The π population of C4 in pyridazine from density matrices under an energy cap

Pyridazine, C₄H₄N₂, is the planar ring N–N–CH–CH–CH–CH, numbered 1 to 6 in that order. The ring atoms lie on a circle in the yz plane, with z pointing from its centre to the middle of N1–N2 and numbers increasing from +z towards +y, and outside bonds are radial. Its bonds, and their symmetric copies, are N1–N2 = 1.32, N2–C3 = 1.33, C3–C4 = 1.40, C4–C5 = 1.39 and C–H = 1.09 Å. Ĥ is the Coulomb Hamiltonian of 6 π electrons (36 more are frozen) in 6 orbitals: π₁² π₂² π₃² of Hartree–Fock (RHF) in cc-pVDZ, and the 3 virtual π combinations closest to the STO-3G space. Its rounded integrals define a finite-basis problem, not the continuum one. Energies are in mEh, with totals counted from E(RHF) = −262.667 Eh. The Fock levels are π₁ −575 (26% each on N1 and N2), π₂ −398 (33% each on C4 and C5), π₃ −383 (32% each on C3 and C6), π₄ 180 (25% each on N1 and N2), π₅ 206 (34% each on C3 and C6) and π₆ 423 (20% each on C4 and C5). Percentages are uncertified weights of orbitals on atoms and, below, of vectors in excitations i → a of the RHF determinant (only the largest are listed).

ψ is the lowest of 92 ¹A₁ states (in C₂v), and A is the π population of C4, the number of electrons in its atomic orbital, averaged over its C₂v images. Operators are projected on these states. Atomic orbitals are the valence STO-3G functions, projected on the active orbitals and Löwdin-orthogonalized. Enclose ⟨A⟩ in ψ by semidefinite programs over the 201 elements of the one- and two-electron density matrices, given the electron number N, the spin S and an upper bound U on the energy. Bounds are rounded outwards. Widths are taken from the printed bounds; other table entries, intermediate steps and diagnostics use unrounded values.

The one-electron matrix of A has the rounded eigenvalues 0 (×4), 0.5 (×2). Filling the unrounded ones from either end with 3 pairs gives A₋ = 0 ≤ A ≤ A₊ = 2. Shell by shell, RHF gives 2×0.0887 (π₁) + 2×0.3283 (π₂) + 2×0.0642 (π₃) ≈ 0.962. Every state has ⟨O†O⟩ ≥ 0 for O ~ aa (D), a†a† (Q) and a†a (G), and ⟨O†O + OO†⟩ ≥ 0 for aaa (T1) and a†aa (T2). For O ~ a†a that keep its spin and spatial symmetry, the eigenstate ψ also obeys 6 Brillouin equations ⟨[Ĥ, O]⟩ = 0 (B) and, being the lowest, stability, ⟨[O†, [Ĥ, O]]⟩ ≥ 0 (St). So ⟨A⟩ lies between the extremes of A over all density matrices that pass these tests and have ⟨Ĥ⟩ ≤ U; no gap is needed. With U = −76.89, from full CI, verified dual solutions give these intervals, whose widths are in units of 0.00504, the distance from RHF's 0.96240 to the uncertified true 0.96744:
conditions | largest block | seconds | energy ≥ | ⟨A⟩ | width
D and occupations ≤ 2 | 12 | 0.20 | −1114 | [A₋, 1.93] | 380
DQ | 12 | 0.24 | −357 | [0.66, 1.27] | 120
DQG | 18 | 0.50 | −90 | [0.86, 1.07] | 42
DQG + B | 18 | 0.52 | −90 | [0.932, 0.998] | 13
DQG + T1 + T2 | 108 | 5.7 | −77.33 | [0.949, 0.986] | 7.3
DQG + T1 + T2 + B | 108 | 4.7 | −77.33 | [0.9626, 0.9719] | 1.8

B removes 69% of the DQG width. It cannot raise the energy bound, since the relaxed set is closed under orbital rotations. T1 and T2 take the distance from that bound to U from 13.11 to 0.44, for which a square-root law predicts a width of 0.21×√(0.44/13.11) ≈ 0.038; it is 0.037. Keeping occupations between 0 and 2, DQG + B gives [0.914, 1.012] without D, [0.917, 1.007] without Q and [0.77, 1.19] without G.

On states of this N and S, with the squares O†O sorted by O's spin, the DQG certificates read, with rounded multipliers, A − 0.86 ⪰ 0.00401(U − Ĥ) + squares, whose mean in ψ includes 39% from singlet G, 30% from triplet G and 15% from singlet D; and 1.07 − A ⪰ 0.00386(U − Ĥ) + squares, whose mean in ψ includes 39% from singlet G, 28% from triplet G and 19% from singlet D. DQG's extreme one-electron density matrices (uncertified) differ most in:
element | of A | at the minimum | in ψ | at the maximum
π₂–π₅ | 0.165 | −0.145 | 0.015 | 0.103
π₃–π₄ | 0.124 | −0.056 | 0.001 | 0.120
π₃–π₆ | 0.112 | −0.063 | −0.0001 | 0.085
π₁–π₅ | 0.086 | −0.077 | −0.012 | 0.049
The minimum has |⟨[Ĥ, O]⟩| = 170 for the rotation of π₂ into π₅, and a violated doublet T2 condition, led by a†(π₄) a(π₆) a(π₃). The maximum has |⟨[Ĥ, O]⟩| = 140 for the rotation of π₂ into π₅, and a violated doublet T2 condition, led by a†(π₅) a(π₆) a(π₃).

Looser caps give these intervals, beside the extremes over genuine states under the same cap:
cap U | all ¹A₁ states (uncertified) | DQG | DQG + B | DQG + B + St
none | – | [A₋, A₊] | [0.05, 1.95] | [0.45, 1.49]
0 (RHF) | [0.71, 1.21] | [0.69, 1.23] | [0.84, 1.08] | [0.84, 1.08]
−71.9 (CISD) | [0.91, 1.03] | [0.85, 1.08] | [0.924, 1.005] | [0.924, 1.005]
−76.89 (full CI) | [0.9661, 0.9688] | [0.86, 1.07] | [0.932, 0.998] | [0.932, 0.998]

Under the RHF and CISD caps, DQG + B gives a narrower interval than perfect knowledge of which density matrices belong to states would. With no cap, B and St leave 52% of DQG's interval, and B alone 95%. The RHF value, 0.9623997, is first excluded by DQG + T1 + T2 + B, and that proves that correlation in this space raises ⟨A⟩ by 0.0002 to 0.0096.